Four electrons in a box with two barriers, in one dimension

Four electrons (ħ = m = 1) move in the continuum between hard walls at x = ±5, in the potential v(x) = χ[−2, −1] + 2χ[1.25, 1.75], where χ is 1 on its interval and 0 elsewhere. They have the softened Coulomb repulsion w(r) = 1/√(r² + 0.0625). E is the lowest singlet, and E′ the lowest triplet.

Bounds, including those on w, one-electron levels and Onsager's cost, are rounded outwards (lower ones down, upper ones up). Gaps come from the printed numbers.

The lowest one-electron levels are:
orbital | free wavenumber | energy to first order in v | certified at least
1 | (1/10)π | 0.049 + 0.316 | 0.269
2 | (1/5)π | 0.197 + 0.259 | 0.339
3 | (3/10)π | 0.444 + 0.027 | 0.475
4 | (2/5)π | 0.790 + 0.337 | 1.149
5 | (1/2)π | 1.234 + 0.200 | 1.410
6 | (3/5)π | 1.777 + 0.090 | 1.879
Dropping w gives E ≥ 2 × 0.269 + 2 × 0.339 = 1.216, and w ≥ w(10) ≥ 0.099 for each of six pairs raises that to 1.810.

Onsager: w is positive definite, so the four electrons with countercharges 0.6, 0.5, 0.6 and 0.6 at −3.5, −1.25, 1.25 and 3.5 have energy ≥ 0, self-terms included. In place of their repulsion, v gains 0.6w(|x + 3.5|) + 0.5w(|x + 1.25|) + 0.6w(|x − 1.25|) + 0.6w(|x − 3.5|), at a cost of ½(4 + 0.6² + 0.5² + 0.6² + 0.6²)w(0) + 0.66w(2.25) + 0.3w(2.5) + 0.66w(4.75) + 0.36w(7) ≤ 11.262. The new levels give E ≥ 2 × 1.839 + 2 × 2.005 − 11.262 = −3.574, worse than dropping w.

A preliminary trial state gives E ≤ 4.14. Bazley's inequality w ≥ P[P(w + c)⁻¹P]⁻¹P − c holds for any projection P and shift c > 0. If P keeps the orbital products with energy under the cutoff 4.14 + 6c, all others stay at or above 4.14, and a finite matrix gives the bound. Projected singly, the pairs in the orbitals (1,1,2,2), even or odd under exchange, would trade means for harmonic means:
pair | number | ⟨w⟩ | 1/⟨1/(w + 0.2)⟩ − 0.2
(1,1) even | 1 | 0.812 | 0.440
(1,2) odd | 3 | 0.692 − 0.445 ≈ 0.247 | 0.221
(1,2) even | 1 | 0.692 + 0.445 ≈ 1.137 | 0.646
(2,2) even | 1 | 0.920 | 0.382
First order is about 1.216 + 0.812 + 3 × 0.247 + 1.137 + 0.920 ≈ 4.826. The cutoff 5.34 keeps 150 singlets and gives 4.035. The best trial state's main configurations in the first eight orbitals have these uncertified weights.
orbitals | energy | in that matrix's lowest state | in the best trial state
(1,1,2,2) | 2 × 0.269 + 2 × 0.339 = 1.216 | 0.6784 | 0.6323
(2,2,3,3) | 2 × 0.339 + 2 × 0.475 = 1.628 | 0.1058 | 0.0975
(1,1,3,3) | 2 × 0.269 + 2 × 0.475 = 1.488 | 0.0528 | 0.0569
(1,2,3,4) | 0.269 + 0.339 + 0.475 + 1.149 = 2.232 | 0.0317 | 0.0359
(1,1,2,6) | 2 × 0.269 + 0.339 + 1.879 = 2.756 | 0.0225 | 0.0273
(1,2,4,5) | 0.269 + 0.339 + 1.149 + 1.410 = 3.167 | 0.0153 | 0.0208
(1,2,2,3) | 0.269 + 2 × 0.339 + 0.475 = 1.422 | 0.0131 | 0.0162
all others | – | 0.0804 | 0.1131

Rayleigh–Ritz gives upper bounds, and gaps are relative to w's effect, 2.89.
c | cutoff | states | lower | upper | gap | time
0.2 | 5.34 | 150 | 4.035 | 4.123 | 3.0% | 60 ms
0.7 | 8.34 | 447 | 4.074 | 4.109 | 1.2% | 0.14 s
1.5 | 13.14 | 1269 | 4.090 | 4.105 | 0.52% | 0.88 s
At the fixed cutoff 8.34, c = 0.035 gives 4.058, c = 0.35 gives 4.068, c = 0.7 gives 4.074 and c = 0.77 gives only the omitted states' 8.34 − 6 × 0.77 = 3.72. Altogether 4.090 ≤ E ≤ 4.105.

The same method encloses the other states.
state | bound without w | main orbitals and weight | lower | upper | minus E
lowest triplet | 1.352 | (1,1,2,3), 77% | 4.132 | 4.156 | [0.027, 0.066]
lowest quintet | 2.232 | (1,2,3,4), 94% | 4.4267 | 4.4281 | [0.3217, 0.3381]
The ratio of the quintet's excitation energy to the triplet's lies in [4.8, 12.6].

Other repulsions give:
w | E | E′ − E
0.1/√(r² + 0.0625) | [1.5619, 1.5654] | [0.1036, 0.1100]
0.25/√(r² + 0.0625) | [2.037, 2.051] | [0.069, 0.095]
0.5/√(r² + 0.0625) | [2.768, 2.791] | [0.041, 0.086]
1.5/√(r² + 0.0625) | [5.256, 5.279] | [0.014, 0.065]